The vertical singlet–triplet gap of HSN, by partitioning

HSN lies in the yz plane, with z pointing from S to N and H on the +y side. It has S–H = 1.44 Å, S–N = 1.51 Å and ∠HSN = 111°. Ĥ is the Coulomb Hamiltonian of 12 electrons (12 more are frozen) in 9 orbitals: 6a′² 7a′² 8a′² 9a′² 2a″² 10a′² of Hartree–Fock (RHF) in cc-pVDZ, and the 3 virtual combinations closest to the STO-3G space. Its rounded integrals define a finite-basis problem, not the continuum one. Energies are in mEh, with totals counted from E(RHF) = −452.445 Eh. The Fock levels are 6a′ −1218 (53% on N), 7a′ −843 (55% on S), 8a′ −600 (44% on S), 9a′ −525 (64% on N), 2a″ −481 (75% on S), 10a′ −381 (65% on N), 3a″ 152 (75% on N), 11a′ 335 (48% on S) and 12a′ 525 (56% on S). Percentages are uncertified weights of orbitals on atoms and, below, of vectors in excitations i → a of the RHF determinant (only the largest are listed). The active orbitals are then relaxed to minimize the mean energy of the two states below (CASSCF), and keep their names.

Bound G = E(triplet) − E(singlet) between the lowest states of each spin in these orbitals (labels in Cs), from growing sets of perturbatively selected configurations. Bounds are rounded outwards. Widths are taken from the printed bounds; other table entries, intermediate steps and diagnostics use unrounded values.

As an exception, the bounds on G come from the printed bounds on the two energies. The Ritz bound U is rounded up.

Each set starts from the heaviest configuration in its spin's lowest state, as found by an untimed diagonalization. The kept configurations give a Ritz bound U, with residual r. Replacing Ĥ's block among the others by anything smaller gives a lower bound, as a small Schur complement. Two choices are a flat floor q, and a scaled diagonal U + κ(D − U), with D each configuration's mean energy. The best q and κ are found from that whole block, and proved by Cholesky factorizations. For small r, the scaled bound is usually about U − e₂/κ, where e₂ = Σr²/(D − U) is the second-order correction.

The singlet (1316 ¹A′ states) starts from RHF's occupations. Its largest second-order terms are 20.3 (9a′ 2a″ → 3a″ 12a′), 17.5 (2a″² → 3a″²) and 17.1 (2a″ 10a′ → 3a″ 11a′). With a residual norm of 390.50 and q = 71, the flat bound is 38.06 − √(32.94² + 390.50²) ≈ −353.9.
kept | ms | U | ‖r‖ | q | flat bound | e₂ | κ | scaled bound | state that limits κ
1 | 1400 | 5.2 | 390 | 71 | −353.9 | 142 | 0.21 | −281.1 | 77% 10a′² → 3a″²
6 | 1300 | −32.5 | 312 | 72 | −299.9 | 73.2 | 0.28 | −206.4 | 74% 10a′² → 3a″²
25 | 1200 | −66.7 | 247 | 201 | −229.0 | 37.6 | 0.49 | −140.4 | 52% 9a′ 10a′ → 3a″²
87 | 1200 | −95.5 | 131 | 398 | −139.7 | 8.44 | 0.60 | −111.1 | 29% 8a′² → 3a″²
246 | 1500 | −101.7 | 70.3 | 698 | −108.7 | 1.97 | 0.65 | −105.0 | 8.5% 8a′ 9a′ 10a′ → 3a″² 11a′
596 | 2600 | −103.35 | 30.6 | 822 | −104.47 | 0.330 | 0.73 | −103.83 | 5.5% 7a′² 8a′² → 3a″² 12a′²
With 246 kept, the scaled bound is 1.3 under the uncertified −103.689, and the flat one 5.0.

The triplet (1722 ³A″ states) starts from 10a′ → 3a″. Its largest second-order terms are 38.1 (8a′ → 3a″), 16.9 (8a′ 10a′ → 3a″ 11a′) and 13.1 (9a′ → 3a″). With a residual norm of 380.31 and q = 57, the flat bound is 45.84 − √(11.16² + 380.31²) ≈ −334.7.
kept | ms | U | ‖r‖ | q | flat bound | e₂ | κ | scaled bound | state that limits κ
1 | 3400 | 34.7 | 380 | 57 | −334.7 | 187 | 0.11 | −292.0 | 84% 9a′ → 3a″
6 | 3300 | −8.8 | 307 | 175 | −254.3 | 74.3 | 0.36 | −178.2 | 65% 2a″ 10a′ → 3a″²
29 | 3100 | −36.3 | 237 | 324 | −161.7 | 36.2 | 0.53 | −101.1 | 29% 7a′ → 3a″
106 | 2700 | −57.5 | 158 | 394 | −115.8 | 14.5 | 0.61 | −82.1 | 36% 7a′ → 3a″
310 | 3100 | −69.6 | 75.9 | 465 | −82.9 | 2.53 | 0.67 | −73.7 | 38% 2a″ → 12a′
777 | 5100 | −71.77 | 28.8 | 493 | −73.42 | 0.301 | 0.72 | −72.21 | 44% 2a″ → 12a′
With 310 kept, the scaled bound is 1.6 under the uncertified −72.080, and the flat one 11. Ignoring the signs outside the kept 310, as Gershgorin's discs do, would cut κ from 0.67 to −0.73.

Factorizations show that no other symmetry of either spin in this space falls below its bound. Row by row, with the better lower bound, G lies in [−297.2, 315.8], [−145.7, 197.6], [−34.4, 104.1], [13.4, 53.6], [28.0, 35.4] and [31.14, 32.06]. The last is [0.847, 0.873] eV, with a width of 2.9% of the uncertified |G| = 31.61 mEh. In this space the singlet is lower, as row 4 is the first to show.

Varying ∠HSN, with new orbitals and about 45% kept:
∠HSN | singlet | energy | triplet | energy | G
90° | ¹A′, 89% RHF's occupations | [−79.32, −78.99] | ³A″, 90% 10a′ → 3a″ | [−68.58, −68.26] | [10.41, 11.06]
111° | ¹A′, 89% RHF's occupations | [−103.83, −103.35] | ³A″, 89% 10a′ → 3a″ | [−72.21, −71.77] | [31.14, 32.06]
130° | ¹A′, 88% RHF's occupations | [−90.73, −89.96] | ³A″, 87% 10a′ → 3a″ | [−58.20, −57.49] | [31.76, 33.24]
150° | ¹A′, 85% RHF's occupations | [−49.89, −48.97] | ³A″, 85% 10a′ → 3a″ | [−32.02, −31.07] | [16.95, 18.82]
170° | ¹A′, 75% RHF's occupations | [11.6, 12.9] | ³A″, 77% 10a′ → 3a″ | [0.6, 1.9] | [−12.3, −9.7]

So G has opposite signs at 150° and 170°.